Borromean windows of AABC and its parts, in Gaussian wells

Particles move in the three-dimensional continuum at zero total momentum, with H = Σkᵢpᵢ² + gΣxᵢⱼ v(rᵢⱼ), p = −i∇ and v(r) = −exp(−r²). Here k = ħ²/2m is 1 for A, 1/2 for B and 1/3 for C, and x is 0 for AA, 1 for AB, 0.76 for AC and 0 for BC. Like particles are bosons. For AAB, AAC, ABC and AABC, numbered as written, bound the critical g above which H has negative spectrum. Which can be bound while none of their parts is?

Bounds are rounded outwards (lower ones down, upper ones up). The table's ratios come from the printed bounds, and are also rounded outwards.

Counting nodes at zero energy shows that p² + gv first binds at g₀ ∈ [2.684, 2.6841]. So a pair binds at g₀(kᵢ + kⱼ)/x, which is in [4.026, 4.027] for AB and [4.708, 4.709] for AC.
If the kinetic energy T is at least Σaᵢⱼpᵢⱼ², with each pᵢⱼ conjugate to rᵢⱼ, then H ≥ 0 for g ≤ g₀ min(a/x). The naive shares (kᵢ + kⱼ)/(number of bodies − 1) drop each pair's overall motion, and Hall and Post's (kᵢ + kⱼ)(mᵢ + mⱼ)/Σm do not. Better still, take a simplex with squared edges Dᵢⱼ, put (Dⱼₗ − Dᵢₗ)/2Dᵢⱼ of each spectator's pₗ into pᵢⱼ, match T whenever pᵢ = −pⱼ and the rest vanish, and tune D until a is nearly proportional to x. Shares and their equations are exact rationals, used unrounded, and decimals of a/x are rounded down. In the other direction, a trial state has negative energy above g = ⟨T⟩/⟨−Σxv⟩.

AAB. For AB, the naive a/x = 3/4 gives 2.013, and Hall and Post's 9/8 gives 3.019. Edges D₁₂ = 43 and D₁₃ = 26 give p₁₂ = (p₁ − p₂)/2 and p₁₃ = (p₁ − p₃)/2 − (17/52)p₂. Matching needs
a₁₂ + 1.3676 a₁₃ ≈ 2
(1/4) a₁₂ + 1.0300 a₁₃ ≈ 1.5
so T ≈ 0.01236 p₁₂² + 1.453 (p₁₃² + p₂₃²). Now a/x ≥ 1.453, and nothing binds up to 3.899. A Gaussian with ⟨r²⟩ ≈ (4.97, 3.00) has ⟨T⟩ ≤ 2.186 and ⟨Σxv⟩ ≤ −0.3849, so its energy is negative from g = 5.680.

AAC. For AC, the naive a/x = 0.8771 gives 2.354, and Hall and Post's 1.403 gives 3.765. Edges D₁₂ = 61 and D₁₃ = 35 give p₁₂ = (p₁ − p₂)/2 and p₁₃ = (p₁ − p₃)/2 − (13/35)p₂. Matching needs
a₁₂ + 1.5188 a₁₃ ≈ 2
(1/4) a₁₂ + 1.0165 a₁₃ ≈ 1.333
so T ≈ 0.01260 p₁₂² + 1.309 (p₁₃² + p₂₃²). Now a/x ≥ 1.721, and nothing binds up to 4.619. A Gaussian with ⟨r²⟩ ≈ (5.24, 3.00) has ⟨T⟩ ≤ 1.969 and ⟨Σxv⟩ ≤ −0.2925, so its energy is negative from g = 6.732.

ABC. For AB and AC, the naive a/x = (3/4, 0.8771) gives 2.013, and Hall and Post's (3/4, 1.169) gives 2.013. Edges D₁₂ = 38, D₁₃ = 49 and D₂₃ = 52 give p₁₂ = (p₁ − p₂)/2 + (3/76)p₃, p₁₃ = (p₁ − p₃)/2 + (1/7)p₂ and p₂₃ = (p₂ − p₃)/2 + (11/104)p₁. Matching needs
a₁₂ + 0.1276 a₁₃ + 0.1554 a₂₃ ≈ 1.5
0.2121 a₁₂ + a₁₃ + 0.3670 a₂₃ ≈ 1.333
0.2910 a₁₂ + 0.4133 a₁₃ + a₂₃ ≈ 0.8333
so T ≈ 1.366 p₁₂² + 1.042 p₁₃² + 0.005214 p₂₃². Now a/x ≥ (1.366, 1.370), and nothing binds up to 3.666. A Gaussian with ⟨r²⟩ ≈ (2.83, 3.28, 3.62) has ⟨T⟩ ≤ 1.804 and ⟨Σxv⟩ ≤ −0.3372, so its energy is negative from g = 5.350.

AABC. For AB and AC, the naive a/x = (1/2, 0.5847) gives 1.342, and Hall and Post's (9/14, 1.002) gives 1.725. Edges D₁₂ = 102, D₁₃ = 71, D₁₄ = 74 and D₃₄ = 66 give p₁₂ = (p₁ − p₂)/2, p₁₃ = (p₁ − p₃)/2 − (31/142)p₂ − (4/71)p₄, p₁₄ = (p₁ − p₄)/2 − (7/37)p₂ − (5/148)p₃ and p₃₄ = (p₃ − p₄)/2 + (1/44)(p₁ + p₂). Matching needs
a₁₂ + 1.0319 a₁₃ + 0.9500 a₁₄ ≈ 2
(1/4) a₁₂ + 1.0793 a₁₃ + 0.3091 a₁₄ + 0.2278 a₃₄ ≈ 1.5
(1/4) a₁₂ + 0.3357 a₁₃ + 1.0966 a₁₄ + 0.2732 a₃₄ ≈ 1.333
0.3937 a₁₃ + 0.4347 a₁₄ + a₃₄ ≈ 0.8333
so T ≈ 0.003228 p₁₂² + 1.140 (p₁₃² + p₂₃²) + 0.8639 (p₁₄² + p₂₄²) + 0.009113 p₃₄². Now a/x ≥ (1.139, 1.136), and nothing binds up to 3.049. A Gaussian with ⟨r²⟩ ≈ (4.23, 2.96, 3.06, 2.75) has ⟨T⟩ ≤ 3.015 and ⟨Σxv⟩ ≤ −0.6772, so its energy is negative from g = 4.453.

Sums of correlated Gaussians (their number and time in brackets) give upper bounds. A cluster also has negative spectrum once any part of it does, which gives the better upper bound 4.027 for AAB (from AB), 4.709 for AAC (from AC) and 4.027 for ABC (from AB). The last column is the critical g relative to the g at which one of the cluster's pairs first binds, so it is at most 1.
cluster | critical g ≥ | ≤, small basis | ≤, large basis | ratio
AAB | 3.899 | 4.036 (8, 0.1 s) | 4.028 (32, 1.2 s) | [0.968, 1.000]
AAC | 4.619 | 4.722 (8, 0.1 s) | 4.711 (32, 1.0 s) | [0.980, 1.000]
ABC | 3.666 | 4.175 (8, 0.09 s) | 4.033 (32, 0.6 s) | [0.910, 1.000]
AABC | 3.049 | 3.714 (10, 0.1 s) | 3.685 (48, 2.9 s) | [0.757, 0.916]
For AAB no window below the pair's 4.026 is proved. For AAC no window below the pair's 4.708 is proved. For ABC no window below the pair's 4.026 is proved. AABC has negative spectrum before any pair does, but ABC is only excluded up to 3.666, so which of them binds first is undecided.